Two-sided bounds on the four lowest ³S levels of Ar¹⁶⁺

Two electrons move in continuous space around a fixed nucleus of charge 18. In atomic units,
H = p₁²/2 + p₂²/2 − 18/r₁ − 18/r₂ + 1/r₁₂.
The ³S sector has L = 0, even parity and antisymmetry in the positions of 1 and 2. Its continuum starts at E∞ = −162, the 1s energy of Ar¹⁷⁺. Enclose its lowest levels E₁ ≤ E₂ ≤ E₃ ≤ E₄, relative to the binding energies Bₖ = E∞ − Eₖ.

Bounds and the final ranges are rounded outwards (lower ends down, upper ends up). Gaps, shortfalls and percentages in the text come from the printed numbers, unless stated otherwise.

Dropping the repulsion. Removing the positive term 1/r₁₂ lowers every level and leaves the hydrogenic energies −162/n₁² − 162/n₂², of which those with both particles above 1s lie in the continuum. So E₁ ≥ −202.500 (1s2s), E₂ ≥ −180.000 (1s3s), E₃ ≥ −172.125 (1s4s), E₄ ≥ −168.480 (1s5s) and E₅ ≥ −166.500 (1s6s). These products are antisymmetrized. The radial functions begin 1s ∝ exp(−18r), 2s ∝ (1 − 9r) exp(−9r), 3s ∝ (1 − 12r + 24r²) exp(−6r), 4s ∝ (1 − 13.5r + 40.5r² − 30.4r³) exp(−4.5r) and 5s ∝ (1 − 14.4r + 51.84r² − 62.2r³ + 22.4r⁴) exp(−3.6r).

Bazley's projection. Part of the repulsion can be put back: summed over the lowest j of these states, Cauchy–Schwarz gives 1/r₁₂ ≥ Σ |m⟩(D⁻¹)ₘₙ⟨n| with Dₘₙ = ⟨m|r₁₂|n⟩. For 1s2s, 1s3s, 1s4s and 1s5s,
D ≈ [0.348, −0.0987, −0.0412, −0.0249; −0.0987, 0.756, −0.209, −0.0856; −0.0412, −0.209, 1.34, −0.354; −0.0249, −0.0856, −0.354, 2.09],
D⁻¹ ≈ [3.03, 0.457, 0.187, 0.0866; 0.457, 1.47, 0.273, 0.112; 0.187, 0.273, 0.836, 0.155; 0.0866, 0.112, 0.155, 0.510],
whose diagonal keeps 90%, 87%, 84% and 78% of their mean repulsions 3.38, 1.69, 0.995 and 0.654. Adding such a matrix, unrounded, to the j energies and diagonalizing gives the bounds below, for some of the j tried. States left out keep their energies, and are named in brackets where they set a bound.
j | up to | E₁ ≥ | E₂ ≥ | E₃ ≥ | E₄ ≥ | E₅ ≥
1 | 1s2s | −199.626 | −180.000 (1s3s) | −172.125 (1s4s) | −168.480 (1s5s) | −166.500 (1s6s)
2 | 1s3s | −199.523 | −178.620 | −172.125 (1s4s) | −168.480 (1s5s) | −166.500 (1s6s)
4 | 1s5s | −199.479 | −178.532 | −171.283 | −167.960 | −166.500 (1s6s)
5 | 1s6s | −199.472 | −178.521 | −171.269 | −167.931 | −166.134
6 | 1s7s | −199.467 | −178.515 | −171.261 | −167.921 | −166.114
16 | 1s17s | −199.457 | −178.502 | −171.247 | −167.904 | −166.094

Temple and Lehmann. Take the bound on E₅, rounded down, as ρ = −166.1. No level lies between E₄ and ρ, so (H − E₄)(H + 166.1) ≥ 0. Any ψ with ⟨H⟩ < −166.1 and variance σ² then gives E₄ ≥ ⟨H⟩ − σ²/(−166.1 − ⟨H⟩). Temple's bound uses the fourth Rayleigh–Ritz function, and Lehmann's the function that maximizes the right-hand side, among
ψ = P(Ω) exp(−18r₁ − 3.4r₂) + P(Ω − 2) exp(−21r₁ − 21r₂) − (1 ↔ 2),
where each P(n) is any polynomial of degree n in r₁, r₂, r₁₂ (absent for n < 0). For φ = exp(−18r₁ − 3.4r₂), with θᵢ the angle at particle i,
Hφ/φ ≈ −167.78 − 14.6/r₂ + 1/r₁₂,
[H, r₁₂]φ/φ ≈ −2/r₁₂ + 18 cos θ₁ + 3.4 cos θ₂,
so a factor 1 + 0.5r₁₂ cancels φ's pole at r₁₂ = 0. In ψ the exchange term adds a node there, which changes that factor to 1 + 0.25r₁₂. The table gives the Ritz upper bound, that function's variance, the two lower bounds, and the gap from Lehmann to Ritz.
Ω | terms | Ritz | σ² | Temple | Lehmann | gap/B₄ | seconds
1 | 4 | 41.6 | 119000 | – | – | – | 0.01
2 | 10 | −48.4 | 4110 | – | – | – | 0.02
3 | 21 | −163.6 | 2750 | – | – | – | 0.04
4 | 38 | −167.8402 | 0.225 | −167.97 | −167.8439 | 6.3e-4 | 0.08
5 | 63 | −167.84075 | 0.00597 | −167.8442 | −167.84121 | 7.9e-5 | 0.2
7 | 142 | −167.8407631 | 5.09e-5 | −167.840793 | −167.8407685 | 9.2e-7 | 1
9 | 270 | −167.840763170 | 3.52e-7 | −167.84076338 | −167.840763231 | 1.0e-8 | 6
Up to Ω = 3 the Ritz value exceeds −166.1, so no lower bound is given. At Ω = 4, by the unrounded values, Lehmann gives up about 3.8e-4 in ⟨H⟩ to cut σ² from 0.225 to 0.00691. Interval arithmetic certifies −167.840763231 ≤ E₄ ≤ −167.840763170, and the upper bound gives the scale B₄ ≈ 5.841.

A certificate of 11 terms:
ψ = (1 − 15.28r₂ − 0.07963r₁₂ + 54.59r₂² + 0.1599r₁₂² − 63.62r₂³ − 0.1196r₁₂³ + 22.04r₂⁴ + 0.0387r₂r₁₂³) exp(−18r₁ − 3.4r₂) + (0.7004r₂ + 3.016r₂²) exp(−21r₁ − 21r₂) − (1 ↔ 2)
has ⟨H⟩ ≈ −167.83991 and σ² ≈ 0.0130. Subtracting 0.0130/1.73991 gives E₄ ≥ −167.8474, which is 0.0011 B₄ short of the upper bound. Refitting without each term in turn, with unrounded coefficients, multiplies the shortfall by 110, 430, 3.6, 490, 2.5, 520, 1.8, 560, 1.4, 1.7, 1.2.

Uncertified moments of three trial functions for E₄, where a cusp is the mean logarithmic slope of ψ at contact:
function | Ritz, Ω = 4 | Lehmann, Ω = 4 | Ritz, Ω = 9
⟨r₁⟩ = ⟨r₂⟩ | 1.141 | 1.146 | 1.133
⟨r₁₂⟩ | 2.202 | 2.211 | 2.185
⟨1/r₁₂⟩ | 0.6185 | 0.6108 | 0.6243
cusp in r₁ (Kato's value: −18) | −18.00 | −18.00 | −18.00

Level 3. The lower bound on E₄, rounded down, now serves as ρ = −167.85, with
ψ = P(Ω) exp(−18r₁ − 4.2r₂) + P(Ω − 2) exp(−21r₁ − 21r₂) − (1 ↔ 2). Its first term has Hφ/φ ≈ −170.82 − 13.8/r₂ + 1/r₁₂.
Ω | terms | Ritz | σ² | Temple | Lehmann | gap/B₃ | seconds
1 | 4 | −1.9 | 16400 | – | – | – | 0.01
2 | 10 | −159.9 | 5920 | – | – | – | 0.01
3 | 21 | −171.146 | 1.38 | −171.57 | −171.161 | 0.0016 | 0.02
4 | 38 | −171.15106 | 0.0132 | −171.1551 | −171.15177 | 7.8e-5 | 0.05
5 | 63 | −171.1510789 | 0.001623 | −171.15158 | −171.15123 | 1.7e-5 | 0.1
7 | 142 | −171.15107977 | 2.14e-5 | −171.1510863 | −171.1510818 | 2.2e-7 | 0.6
Up to Ω = 2 the Ritz value exceeds −167.85, so no lower bound is given. At Ω = 3, by the unrounded values, Lehmann gives up about 0.0024 in ⟨H⟩ to cut σ² from 1.38 to 0.0558. So −171.1510818 ≤ E₃ ≤ −171.15107977, and the upper bound gives the scale B₃ ≈ 9.151.

A certificate of 10 terms:
ψ = (1 − 13.83r₂ − 0.1118r₁₂ + 41.97r₂² + 0.2246r₁₂² − 33.66r₂³ − 0.164r₁₂³ + 2.978r₂⁴ + 0.04931r₂r₁₂³) exp(−18r₁ − 4.2r₂) + (1.359r₂r₁₂) exp(−21r₁ − 21r₂) − (1 ↔ 2)
has ⟨H⟩ ≈ −171.15060 and σ² ≈ 0.0137. Subtracting 0.0137/3.3006 gives E₃ ≥ −171.1548, which is 4.1e-4 B₃ short of the upper bound. Refitted without each term in turn, the shortfall grows by factors of 190, 210, 4.1, 160, 2.6, 70, 1.7, 5.0, 1.2, 1.6.

Lehmann's bound on E₃ at Ω = 5, with other proved values of ρ, each rounded down, and its shortfall from the upper bound −171.15107977:
level that ρ bounds, and how | ρ | E₃ ≥ | shortfall/B₃
E₄, no repulsion | −168.48 | −171.15126 | 2.0e-5
E₄, Bazley, j = 16 | −167.91 | −171.15123 | 1.6e-5
E₄, as above | −167.85 | −171.15123 | 1.6e-5
Lehmann's method can also skip a level. Bazley gives E₅ ≥ −166.1, and if (H − E)(H + 166.1) is negative on a two-dimensional space, then two levels lie in between, so E₃ > E. At Ω = 5 that gives E₃ ≥ −171.15118, and cuts the shortfall from 1.6e-5 to 1.1e-5 B₃.
Taking E∞ for ρ, as if no level lay between, would return −167.8, which exceeds the upper bound and is false.

Level 2. The lower bound on E₃, rounded down, now serves as ρ = −171.16, with
ψ = P(Ω) exp(−18r₁ − 5.7r₂) + P(Ω − 2) exp(−21r₁ − 21r₂) − (1 ↔ 2). Its first term has Hφ/φ ≈ −178.245 − 12.3/r₂ + 1/r₁₂.
Ω | terms | Ritz | σ² | Temple | Lehmann | gap/B₂ | seconds
1 | 4 | −165 | 7130 | – | – | – | 0.01
2 | 10 | −178.3446 | 0.284 | −178.385 | −178.3526 | 4.9e-4 | 0.01
3 | 21 | −178.34547 | 0.0119 | −178.3472 | −178.3466 | 6.9e-5 | 0.03
4 | 38 | −178.345488 | 0.00212 | −178.34579 | −178.34567 | 1.1e-5 | 0.07
5 | 63 | −178.3454901 | 6.68e-4 | −178.345584 | −178.345524 | 2.1e-6 | 0.2
7 | 142 | −178.34549039 | 1.13e-5 | −178.3454920 | −178.34549106 | 4.1e-8 | 1
Up to Ω = 1 the Ritz value exceeds −171.16, so no lower bound is given. At Ω = 2, by the unrounded values, Lehmann gives up about 5.3e-4 in ⟨H⟩ to cut σ² from 0.284 to 0.0606. So −178.34549106 ≤ E₂ ≤ −178.34549039, and the upper bound gives the scale B₂ ≈ 16.35.

A certificate of 9 terms:
ψ = (1 − 12.61r₂ − 0.1547r₁₂ + 25.08r₂² + 0.00124r₁r₂ + 0.2493r₁₂² − 0.1057r₁₂³) exp(−18r₁ − 5.7r₂) + (0.2989r₂ + 1.958r₂r₁₂) exp(−21r₁ − 21r₂) − (1 ↔ 2)
has ⟨H⟩ ≈ −178.34495 and σ² ≈ 0.0266. Subtracting 0.0266/7.18495 gives E₂ ≥ −178.3487, which is 2.0e-4 B₂ short of the upper bound. Refitted without each term in turn, the shortfall grows by factors of 630, 4000, 4.6, 6400, 1.0, 2.5, 1.4, 1.7, 2.1.

What mattered for E₂. With the space at Ω = 5 restricted in one way at a time, the unrounded bounds lie this far from the unrounded Ritz value at Ω = 7, in units of B₂:
restriction | terms | Ritz above | Lehmann below
full space | 63 | 1.4e-8 | 2.0e-6
without exp(−21r₁ − 21r₂) | 56 | 6.1e-8 | 7.0e-6
no r₁₂ in P | 25 | 2.9e-5 | 0.0012
even powers of r₁₂ in P | 39 | 3.8e-6 | 4.5e-4
P linear in r₁₂ | 42 | 4.7e-7 | 5.9e-5
P quadratic in r₁₂ | 53 | 3.3e-8 | 6.1e-6
exact cusps for each exponential | 42 | 2.0e-7 | 1.3e-5

Level 1. The lower bound on E₂, rounded down, now serves as ρ = −178.4, with
ψ = P(Ω) exp(−18r₁ − 11r₂) + P(Ω − 2) exp(−21r₁ − 21r₂) − (1 ↔ 2). Its first term has Hφ/φ ≈ −222.5 − 7/r₂ + 1/r₁₂.
Ω | terms | Ritz | σ² | Temple | Lehmann | gap/B₁ | seconds
0 | 1 | −170 | 17900 | – | – | – | 0.01
1 | 4 | −198.1 | 441 | −221 | −202.0 | 0.10 | 0.01
2 | 10 | −199.125 | 23.2 | −200.3 | −199.214 | 0.0024 | 0.01
3 | 21 | −199.1643 | 0.668 | −199.197 | −199.1655 | 3.2e-5 | 0.03
5 | 63 | −199.1649748 | 2.50e-4 | −199.164987 | −199.1649773 | 6.7e-8 | 0.2
Up to Ω = 0 the Ritz value exceeds −178.4, so no lower bound is given. At Ω = 2, by the unrounded values, Lehmann gives up about 0.095 in ⟨H⟩ to cut σ² from 23.2 to 3.78. So −199.1649773 ≤ E₁ ≤ −199.1649748, and the upper bound gives the scale B₁ ≈ 37.16.

A certificate of 8 terms:
ψ = (1 − 6.82r₂ + 0.536r₁r₂ − 0.787r₂r₁₂ − 0.664r₁r₁₂ + 0.278r₁₂² − 27r₂³) exp(−18r₁ − 11r₂) + (−0.165r₂) exp(−21r₁ − 21r₂) − (1 ↔ 2)
has ⟨H⟩ ≈ −199.15169 and σ² ≈ 0.327. Subtracting 0.327/20.75169 gives E₁ ≥ −199.1675, which is 6.8e-5 B₁ short of the upper bound. Refitted without each term in turn, the shortfall grows by factors of 72, 180, 2.8, 6.2, 2.9, 2.5, 240, 1.2.

Where the slack in E₁ is. By quadrature, each range of the larger distance holds these shares of the Ritz function's probability and variance:
max(r₁, r₂) | probability at Ω = 3 | σ² at Ω = 2 | σ² at Ω = 3
below 0.03 | < 0.1% | 6.7% | 10.5%
0.03 to 0.1 | 0.2% | 45.0% | 54.4%
0.1 to 0.4 | 69.3% | 38.0% | 26.4%
0.4 to 0.9 | 30.4% | 10.1% | 7.6%
above 0.9 | 0.1% | 0.2% | 1.1%

Larger spaces. Extra terms can go into a higher degree, or into tighter exponentials. With each ρ unchanged:
level | added to ψ | Ω | terms | Ritz | Lehmann | gap/Bₖ | seconds
E₁ | none | 11 | 459 | −199.16497497004 | −199.16497497056 | 1.4e-11 | 30
E₁ | P(Ω − 3) exp(−63r₁ − 63r₂) | 11 | 529 | −199.164974970050 | −199.164974970080 | 8.1e-13 | 40
E₁ | P(Ω − 3) exp(−63r₁ − 63r₂) + P(Ω − 4) exp(−190r₁ − 190r₂) | 12 | 745 | −199.1649749700507 | −199.1649749700553 | 1.2e-13 | 90
E₂ | none | 11 | 459 | −178.3454903974 | −178.3454903998 | 1.5e-10 | 10
E₂ | P(Ω − 3) exp(−63r₁ − 63r₂) | 11 | 529 | −178.34549039748 | −178.34549039764 | 9.8e-12 | 20
E₂ | P(Ω − 3) exp(−63r₁ − 63r₂) + P(Ω − 4) exp(−190r₁ − 190r₂) | 12 | 745 | −178.345490397483 | −178.345490397507 | 1.5e-12 | 50
E₃ | none | 11 | 459 | −171.1510797768 | −171.1510797808 | 4.4e-10 | 30
E₃ | P(Ω − 3) exp(−63r₁ − 63r₂) | 11 | 529 | −171.15107977687 | −171.15107977716 | 3.2e-11 | 40
E₃ | P(Ω − 3) exp(−63r₁ − 63r₂) + P(Ω − 4) exp(−190r₁ − 190r₂) | 12 | 745 | −171.151079776878 | −171.151079776923 | 4.9e-12 | 80
E₄ | none | 11 | 459 | −167.8407631704 | −167.8407631757 | 9.1e-10 | 20
E₄ | P(Ω − 3) exp(−63r₁ − 63r₂) | 11 | 529 | −167.84076317047 | −167.84076317089 | 7.2e-11 | 20
E₄ | P(Ω − 3) exp(−63r₁ − 63r₂) + P(Ω − 4) exp(−190r₁ − 190r₂) | 12 | 745 | −167.840763170473 | −167.840763170540 | 1.1e-11 | 50
Each level's first gap divided by its second is 17 for E₁, 15 for E₂, 14 for E₃ and 13 for E₄. The best bounds are −199.1649749700553 ≤ E₁ ≤ −199.1649749700507, −178.345490397507 ≤ E₂ ≤ −178.345490397483, −171.151079776923 ≤ E₃ ≤ −171.151079776878 and −167.840763170540 ≤ E₄ ≤ −167.840763170473.

Bazley's slack. At j = 16, with an eigenvector of about 1.00 1s2s − 0.023 1s3s − 0.0075 1s4s − 0.0038 1s5s + …, the bound E₁ ≥ −199.457 falls short of the best upper bound by 0.0079 B₁. By the unrounded bounds, adding the single state 2s3s recovers 0.0041% of the shortfall and 2p3p 1.2%. These gains needn't add, and these states together recover 1.3%.

What follows. Far out, the outer electron feels −17/r, so B = 144.5/ν² defines an effective quantum number ν. One unit of energy is about 27.211 eV, and the approximate values come from the lower ends. The last 3 columns show how far each lower bound falls short of the best upper one, divided by that level's scale.
k | Bₖ | ≈ Bₖ in eV | ν | no repulsion | Bazley | Lehmann
1 | 37.1649749700507 to 37.1649749700553 | 1010 | 1.971 to 1.972 | 0.090 | 0.0079 | 1.2e-13
2 | 16.345490397483 to 16.345490397507 | 445 | 2.973 to 2.974 | 0.10 | 0.0096 | 1.5e-12
3 | 9.151079776878 to 9.151079776923 | 249 | 3.973 to 3.974 | 0.11 | 0.010 | 4.9e-12
4 | 5.840763170473 to 5.840763170540 | 159 | 4.973 to 4.974 | 0.11 | 0.011 | 1.1e-11
A separate calculation by the same method puts the ¹S ground state between −312.907186076624 and −312.907186076610, so in this nonrelativistic model E₁ lies 113.742211106554 to 113.742211106574 above it, or about 3095 eV.